Do 4dσ and 4fσ cross in FB¹³⁺?

An electron in ℝ³ has H = −½Δ − 9/r_A − 5/r_B in atomic units, with A and B fixed R apart. In ξ = (r_A+r_B)/R and η = (r_B−r_A)/R, the level 4dσ has axial angular momentum m = 0, one node in ξ and 2 nodes in η, and 4fσ has m = 0, no node in ξ and 3 nodes in η (the names are those of the united atom). Are their energies E(R) ever equal?

Bounds are rounded outwards (lower ones down, upper ones up). The column "apart by at least" and the percentage come from the printed bounds.

4dσ starts from charge 14's 4d as −49/8 − (21/8)R². 2sσ, 3pσ and 4dσ never cross, so at large R they end at −81/8 (n = 2 on A), −9/2 (n = 3 on A) and −25/8 (n = 2 on B), 4dσ with parabolic numbers n₁ = 1, n₂ = 0. There it is about −25/8 − 9/R + 27/(5R²).
4fσ starts from charge 14's 4f as −49/8 − (7/8)R². 1sσ, 2pσ, 3dσ and 4fσ never cross, so at large R they end at −81/2 (n = 1 on A), −25/2 (n = 1 on B), −81/8 (n = 2 on A) and −9/2 (n = 3 on A), 4fσ with parabolic numbers n₁ = 0, n₂ = 2. There it is about −9/2 − 5/R − 5/R².
These series put 4dσ lower at small R and 4fσ lower at large R.

With E = −2p²/R², 2r_Ar_B(H−E) is the sum of X = −∂(ξ²−1)∂ + p²(ξ²−1) − 14Rξ on ξ > 1 and Y = −∂(1−η²)∂ + p²(1−η²) − 4Rη on |η| < 1. 4dσ pairs X's second eigenvalue α with Y's third β, and 4fσ the lowest with the fourth. As α + β grows with p and vanishes at the level, a level is above a trial energy exactly when its α + β > 0 there. On Laguerre and Legendre series, X and Y are diagonal plus a sum of squares. Dropping the squares beyond a cut gives exact floors under α and β, and zeroing the coefficients beyond it gives ceilings.
At R = 0.8 and p = 1.5, 4dσ has α ≤ −7.9 and β ≤ 7.3, so α + β ≤ −0.6; 4fσ has α ≥ −13.1 and β ≥ 13.2, so α + β ≥ 0.1. So 4dσ < −2(1.5/0.8)² < 4fσ.
At R = 1.2 and p = 2.4, 4dσ has α ≥ −8 and β ≥ 9, so α + β ≥ 1; 4fσ has α ≤ −15.39 and β ≤ 15.15, so α + β ≤ −0.24. So 4fσ < −2(2.4/1.2)² < 4dσ.
Hence they cross between 0.8 and 1.2. At 1.2, cuts at N Laguerre and L Legendre terms give:
N | L | 4fσ | 4dσ | apart by at least | time
3 | 5 | [−9.78, −8.03] | [−7.47, −7.30] | 0.56 | 5 ms
3 | 7 | [−8.240, −8.216] | [−7.341, −7.320] | 0.875 | 5 ms

Bisecting [0.8, 1.2], with cuts that enclose each level to 1/30 of their difference before rounding:
R | 4dσ | 4fσ | lower | N, L (each the larger of the two levels')
1 | [−7.467, −7.465] | [−7.535, −7.534] | 4fσ | 4, 8
0.9 | [−7.51, −7.50] | [−7.21, −7.19] | 4dσ | 4, 7
0.95 | [−7.49, −7.48] | [−7.37, −7.36] | 4dσ | 4, 7
0.98 | [−7.476, −7.475] | [−7.465, −7.464] | 4dσ | 4, 8
0.99 | [−7.471, −7.470] | [−7.500, −7.499] | 4fσ | 4, 8
0.985 | [−7.4730, −7.4728] | [−7.4821, −7.4819] | 4fσ | 4, 8
0.982 | [−7.4743, −7.4741] | [−7.4716, −7.4715] | 4dσ | 4, 9
A crossing lies in [0.982, 0.985], a range of 0.31%. The product RE falls as R grows, by the virial theorem, so the energy there is between 0.985×(−7.4729)/0.982 ≥ −7.496 and 0.982×(−7.4742)/0.985 ≤ −7.451, using long cuts for 4dσ's floor at 0.985 and its ceiling at 0.982.

There, uncertified, 4dσ has kinetic energy 7.03, ⟨ξ⟩ = 1.83 and ⟨η⟩ = −0.14 in its eigenfunctions of X and Y, and 4fσ has 10.89, 1.66 and −0.08, so the slopes differ by 3.86/0.982 ≈ 3.9. Both have m = 0, yet the non-crossing rule fails, because α is a further conserved quantity: about −8.03 for 4dσ and −14.0 for 4fσ.

Since RE falls, on a stretch [x, y] the difference 4dσ − 4fσ is at least (y × 4dσ's floor at y − x × 4fσ's ceiling at x)/y:
on [1.75, 2.5], (1.75×8.9 − 2.5×6.1)/2.5 ≥ 0.130;
on [1.4, 1.75], (1.4×8.7 − 1.75×6.9)/1.75 ≥ 0.0600;
on [1.25, 1.4], (1.25×8.3 − 1.4×7.2)/1.4 ≥ 0.210;
on [1.2, 1.25], (1.2×8.2 − 1.25×7.3)/1.25 ≥ 0.572.
That excludes a crossing from 1.2 to 2.5.